Zero-range trimers of two identical ⁸⁸Sr bosons and one ⁴¹K atom

Two identical ⁸⁸Sr bosons and one ⁴¹K atom are at rest in the continuum, with orbital angular momentum L = 0. Units are such that ħ²/2m = 41/88 and 1. The ⁸⁸Sr–⁴¹K and ⁸⁸Sr–⁸⁸Sr pairs have zero-range s-wave forces, which act only while the third particle's wave number q is below Λ = 1. The scattering length is a₁ = −30, −100, −1000, ∞, 5000, 200 or 10 for the first, with a₂ = ∞. Enclose the trimers' energies E = −B.

Bounds and ranges are rounded outwards (lower ends down, upper ends up), with λ and each entry of Schur's maximum rounded up. Percentage excesses and successive ratios come from the printed bounds.

Counting levels. Below the dimer threshold, the number of levels under −B equals the number of eigenvalues above 1 of the Skorniakov–Ter-Martirosian kernel K(q, q′) on 0 < q < Λ (Birman–Schwinger). With k = ħ²/2m, a pair ij and its spectator l have kinetic energy κp² + νq², where κ = kᵢ + kⱼ and ν = kₗ + kᵢkⱼ/κ, and d(q) is the pair's inverse scattering amplitude. Passing a particle k from a pair κ to a pair κ′ contributes w/(π sin φ) times the Legendre function Q₀(z) = artanh(1/z), where sin φ = k/√(κκ′) and w counts the exchanges:
⁸⁸Sr–⁴¹K has κ = 129/88 and ν ≈ 0.7837, so d₁(q) = √(0.5346q² + (88/129)B) − 1/a₁;
⁸⁸Sr–⁸⁸Sr has κ = 41/44 and ν = 217/176, so d₂(q) = √((217/164)q² + (44/41)B) − 1/a₂;
w = 1 and sin φ ≈ 0.6822 give K₁₁ ≈ 0.4666 Q₀[((129/88)q² + (129/88)q′² + B)/(2qq′)]/√(d₁(q) d₁(q′));
w = √2 and sin φ ≈ 0.3986 give K₁₂ ≈ 1.129 Q₀[((41/44)q² + (129/88)q′² + B)/((41/44)qq′)]/√(d₁(q) d₂(q′)).
K is symmetric, and its other blocks vanish. These decimals are rounded, and everything is calculated from the unrounded κ, ν and sin φ.

Scale invariance. At B = 1/a = 0 and without the cut-off, each block multiplies q^(is − 1/2) by 2w sinh(φs)/[s sin 2φ cosh(πs/2)], with q measured in units of √κ. At s = 0 these form the matrix [1.5051, 1.5861; 1.5861, 0], whose top eigenvalue is at most λ = 2.509. It falls to 1 at s₀ ∈ [1.04180, 1.04181], so when every a is infinite there is an Efimov tower, with energy ratios tending to exp(2π/s₀) ≈ 416. Since Q₀ is positive and falls as B grows, Schur's test rules out levels below −B if d(q) ≥ λq√(ν/κ) for all q < Λ. Take a₁ = −30. The worst q is Λ, so B ≤ max of κ(λΛ√(ν/κ) + 1/a)² − νΛ², that is of 3.98 and 6.53.

Sharper tests. A trace of K² or K⁴ below 1 also excludes levels. For two-sided bounds, K is interpolated at n Gauss points on each of about 6 panels (more at shallower depths). Analyticity bounds the error in the Hilbert–Schmidt norm by a δ ∝ 3⁻ⁿ, and no eigenvalue moves by more. For the lowest level:
test | B ≥ | B ≤ | its excess over the best lower bound | time
Schur's test | – | 6.53 | 19345% | <0.01 s
tr K² < 1 | – | 0.0516 | 54% | 0.05 s
tr K⁴ < 1 | – | 0.034877 | 3.9% | 0.06 s
n = 7, δ ≈ 0.073 | 0.020 | 0.053 | 58% | 0.08 s
n = 10, δ ≈ 0.0027 | 0.0329 | 0.0342 | 1.8% | 0.1 s
n = 14, δ ≈ 3.4×10⁻⁵ | 0.033573 | 0.033589 | 0.024% | 0.1 s
n = 19, δ ≈ 1.4×10⁻⁷ | 0.03358107 | 0.03358123 | 0.00048% | 0.1 s
At that level K's largest eigenvalues in size are about 1.000, −0.414, 0.210, −0.079 and 0.045; all but the 1 are slack in the traces. The leading eigenvector is 71% ⁸⁸Sr–⁴¹K and 29% ⁸⁸Sr–⁸⁸Sr. As the depth below threshold shrinks, the three highest eigenvalues rise (uncertified; the trace runs over all, unrounded):
depth | first | second | third | tr K²
3 | 0.0725 | 0.00061 | 8.3×10⁻⁶ | 0.006092
0.3 | 0.4767 | 0.0380 | 0.00365 | 0.2667
0.03 | 1.023 | 0.2217 | 0.0489 | 1.284
0.003 | 1.355 | 0.4684 | 0.1554 | 2.459
0.0003 | 1.491 | 0.6475 | 0.2717 | 3.270
3×10⁻⁶ | 1.537 | 0.7573 | 0.3908 | 3.849
3×10⁻⁸ | 1.538 | 0.7640 | 0.4064 | 3.932

The spectrum, with n = 19 (14 for the last column) and up to five levels. Depths are measured from the threshold.
a₁ | threshold B | depths of the levels | any other is shallower than
−30 | 0 | [0.03358, 0.03359] | 8×10⁻¹⁰
−100 | 0 | [0.04134, 0.04135]; [2.505×10⁻⁷, 2.508×10⁻⁷] | 8×10⁻¹⁰
−1000 | 0 | [0.04456, 0.04457]; [8.735×10⁻⁵, 8.736×10⁻⁵] | 8×10⁻¹⁰
∞ | 0 | [0.044930, 0.044931]; [0.00010520, 0.00010521]; [2.5278×10⁻⁷, 2.5279×10⁻⁷] | 8×10⁻¹⁰
5000 | 5.864×10⁻⁸ | [0.04500, 0.04501]; [0.0001089, 0.0001090]; [4.139×10⁻⁷, 4.140×10⁻⁷] | 8×10⁻¹⁰
200 | 3.665×10⁻⁵ | [0.04674, 0.04675]; [0.0001843, 0.0001844] | 4×10⁻⁹
10 | 0.01466 | [0.07518, 0.07519] | 1×10⁻⁶
At a = ∞ successive ratios lie in [427.0, 427.2] and [416.1, 416.3], against the limit of about 416.